How small can Tl²⁺ be?

The thallium ion Tl²⁺ has 79 electrons and a fixed nucleus, with H = Σᵢ(−½∇ᵢ² − 81/rᵢ) + W (continuum, nonrelativistic, atomic units), where W sums 1/rᵢⱼ over 3081 pairs. What do bounds on energies prove about ⟨Σrᵢ⟩, ⟨Σrᵢ²⟩ and ⟨Σ1/rᵢ²⟩ in an exact ground state, of energy E?

Bounds are rounded outwards (lower ones down, upper ones up), as are the two percentages that pin ⟨Σ1/rᵢ²⟩. The gap and percentages come from the printed numbers.

The Hartree–Fock determinant [Xe] 4f¹⁴ 5d¹⁰ 6s ²S gives E ≤ −18961. So for an observable A and any number t, a lower bound L on H + tA gives, in the ground state, t⟨A⟩ ≥ L − E ≥ L + 18961. Smearing the 79 electrons to Gaussians of width s lowers their repulsion, and their difference from a screening charge (charges q shaped like exp(−r²/a²)) has a positive Coulomb energy. Dropping that square gives Onsager's inequality W ≥ Σᵢu(rᵢ) − D, with u(r) = maxₛ[Σq erf(r/√(a² + s²))/r − 1/(√(2π)s)] and D = ΣΣqq′/√(π(a² + a′²)). That leaves independent electrons, whose lowest levels we add up. At t = 0, (q, a) = (3.9, 0.027), (15.1, 0.099), (34.4, 0.31), (24.9, 0.91) gives D ≤ 7462.64 (the unrounded sum of self-energies near 225, 919, 1523, 272 and cross terms near 648, 486, 120, 1801, 463, 1005). At a few radii, with one term for each Gaussian and the smeared electron's self-energy last, adding the terms as rounded:

r | best s | u(r) | screened charge 81 − ru
0.01 | 0.014 | 140 + 170 + 125 + 31 − 28 = 438 | 76.6
0.03 | 0.018 | 105 + 164 + 125 + 31 − 22 = 403 | 68.9
0.1 | 0.038 | 38.9 + 123.5 + 120.2 + 30.7 − 10.5 = 302.8 | 50.7
0.3 | 0.089 | 13.0 + 50.3 + 93.1 + 29.7 − 4.5 = 181.6 | 26.5
1 | 0.31 | 3.90 + 15.10 + 34.36 + 21.38 − 1.29 = 73.45 | 7.6
3 | 1.2 | 1.30 + 5.03 + 11.46 + 8.26 − 0.33 = 25.72 | 3.8

Lower bounds on the filled levels of −½∇² − 81/r + u are 1s² −2857.98, 2s² −485.36, 2p⁶ −468.84, 3s² −117.32, 3p⁶ −109.12, 3d¹⁰ −93.42, 4s² −27.08, 4p⁶ −23.42, 4d¹⁰ −16.55, 4f¹⁴ −7.19, 5s² −5.31, 5p⁶ −4.04, 5d¹⁰ −1.96, 6s −1.29, so E ≥ −11839.87 − 7462.64 ≥ −19303. That gap, 342 or 1.8% of the upper bound's size, gets divided by t, so t can't be small, while a large t distorts the atom.

The virial theorem puts the kinetic energy at T ≤ 19303. Hardy's inequality gives ⟨Σ1/rᵢ²⟩ ≤ 8T ≤ 154424. Filling oscillator shells, 2 × 1.5 + 6 × 2.5 + 12 × 3.5 + 20 × 4.5 + 30 × 5.5 + 9 × 6.5 = 373.5, gives ⟨Σrᵢ²⟩ ≥ 373.5²/2T ≥ 3.6. Filling hydrogenic ones gives ⟨Σ1/rᵢ⟩ ≤ 2√((2/2 + 8/8 + 18/18 + 32/32 + 19/50)T) ≤ 582, so ⟨Σrᵢ⟩ ≥ 79²/582 ≥ 10.7. Adding tA to the one-electron potential, and refitting the screening, gives, around the best t:

A | t | L | ⟨A⟩
Σ1/rᵢ² | −0.02 | −20063 | ≤ 55100
Σ1/rᵢ² | −0.05 | −21547 | ≤ 51720
Σ1/rᵢ² | −0.1 | −26418 | ≤ 74570
Σ1/rᵢ² | 0.03 | −18376 | ≥ 19500
Σ1/rᵢ² | 0.07 | −17401 | ≥ 22285
Σ1/rᵢ² | 0.15 | −15965 | ≥ 19973
Σrᵢ | 50 | −17703 | ≥ 25.1
Σrᵢ | 100 | −16340 | ≥ 26.2
Σrᵢ | 200 | −13905 | ≥ 25.2
Σrᵢ² | 50 | −18370 | ≥ 11.8
Σrᵢ² | 100 | −17715 | ≥ 12.4
Σrᵢ² | 200 | −16688 | ≥ 11.3

With the term 100r², (q, a) = (2.4, 0.021), (9.5, 0.068), (20.1, 0.18), (46.8, 0.41) gives D ≤ 9333.47 and, per electron, the lower bounds 1s² −2814.99, 2s² −445.74, 2p⁶ −428.70, 3s² −81.01, 3p⁶ −72.68, 3d¹⁰ −56.63, 4s² 12.10, 4p⁶ 15.80, 4d¹⁰ 22.64, 4f¹⁴ 31.26, 5s² 53.97, 5p⁶ 55.84, 5d¹⁰ 58.99, 5g 60.91, so H + tA ≥ −8381.23 − 9333.47 ≥ −17715. Hence ⟨Σrᵢ²⟩ ≥ (−17715 + 18961)/100 ≥ 12.4. Compared with t = 0, this filling has 1 more in 5g, with 1 fewer in 6s.

With the term 100r, (q, a) = (2.6, 0.022), (10.4, 0.072), (25.3, 0.2), (40.5, 0.44) gives D ≤ 9384.67 and, per electron, the lower bounds 1s² −2810.19, 2s² −435.88, 2p⁶ −419.74, 3s² −64.60, 3p⁶ −56.77, 3d¹⁰ −41.84, 4s² 33.87, 4p⁶ 37.46, 4d¹⁰ 44.04, 4f¹⁴ 52.38, 5s² 74.22, 5p⁶ 76.01, 5d¹⁰ 79.11, 5f 82.32, so H + tA ≥ −6954.66 − 9384.67 ≥ −16340. Hence ⟨Σrᵢ⟩ ≥ (−16340 + 18961)/100 ≥ 26.2.

The term −0.05/r² lowers the effective l of s states to √(¼ − 0.1) − ½ = −0.11. Then (q, a) = (3.6, 0.023), (14.8, 0.092), (34.4, 0.3), (25.5, 0.88) gives D ≤ 7635.83 and, per electron, the lower bounds 1s² −3721.26, 2s² −569.82, 2p⁶ −487.42, 3s² −135.15, 3p⁶ −112.34, 3d¹⁰ −94.01, 4s² −31.24, 4p⁶ −23.85, 4d¹⁰ −16.32, 4f¹⁴ −6.74, 5s² −6.10, 5p⁶ −4.01, 5d¹⁰ −1.85, 6s −1.40, so H + tA ≥ −13910.42 − 7635.83 ≥ −21547. Hence ⟨Σ1/rᵢ²⟩ ≤ (−21547 + 18961)/(−0.05) ≤ 51720.

For comparison, per electron in the determinant's (not canonical) orbitals:

subshell | ⟨1/r²⟩ | ⟨r⟩ | ⟨r²⟩
1s | 12974 | 0.0187 | 0.000466
2s | 1455 | 0.0786 | 0.00723
2p | 486 | 0.0664 | 0.00533
3s | 333 | 0.198 | 0.0445
3p | 111 | 0.188 | 0.0409
3d | 64.8 | 0.164 | 0.0314
4s | 84.8 | 0.433 | 0.211
4p | 28.0 | 0.436 | 0.215
4d | 15.3 | 0.442 | 0.224
4f | 8.65 | 0.455 | 0.247
5s | 17.0 | 0.982 | 1.08
5p | 5.27 | 1.06 | 1.26
5d | 2.13 | 1.33 | 2.03
6s | 1.95 | 2.64 | 7.79
sum over all 79 | 34455 | 42.3 | 45.9

So ⟨Σ1/rᵢ²⟩, of which 1s supplies 75%, is pinned between 64% and 151% of the determinant's value. The bound on ⟨Σrᵢ⟩ reaches 62% (from T alone, 25%), and that on ⟨Σrᵢ²⟩, of which 5d supplies 44%, reaches 27% (from T alone, 7.8%). Neither gets an upper bound, since for t < 0 the energy is unbounded below.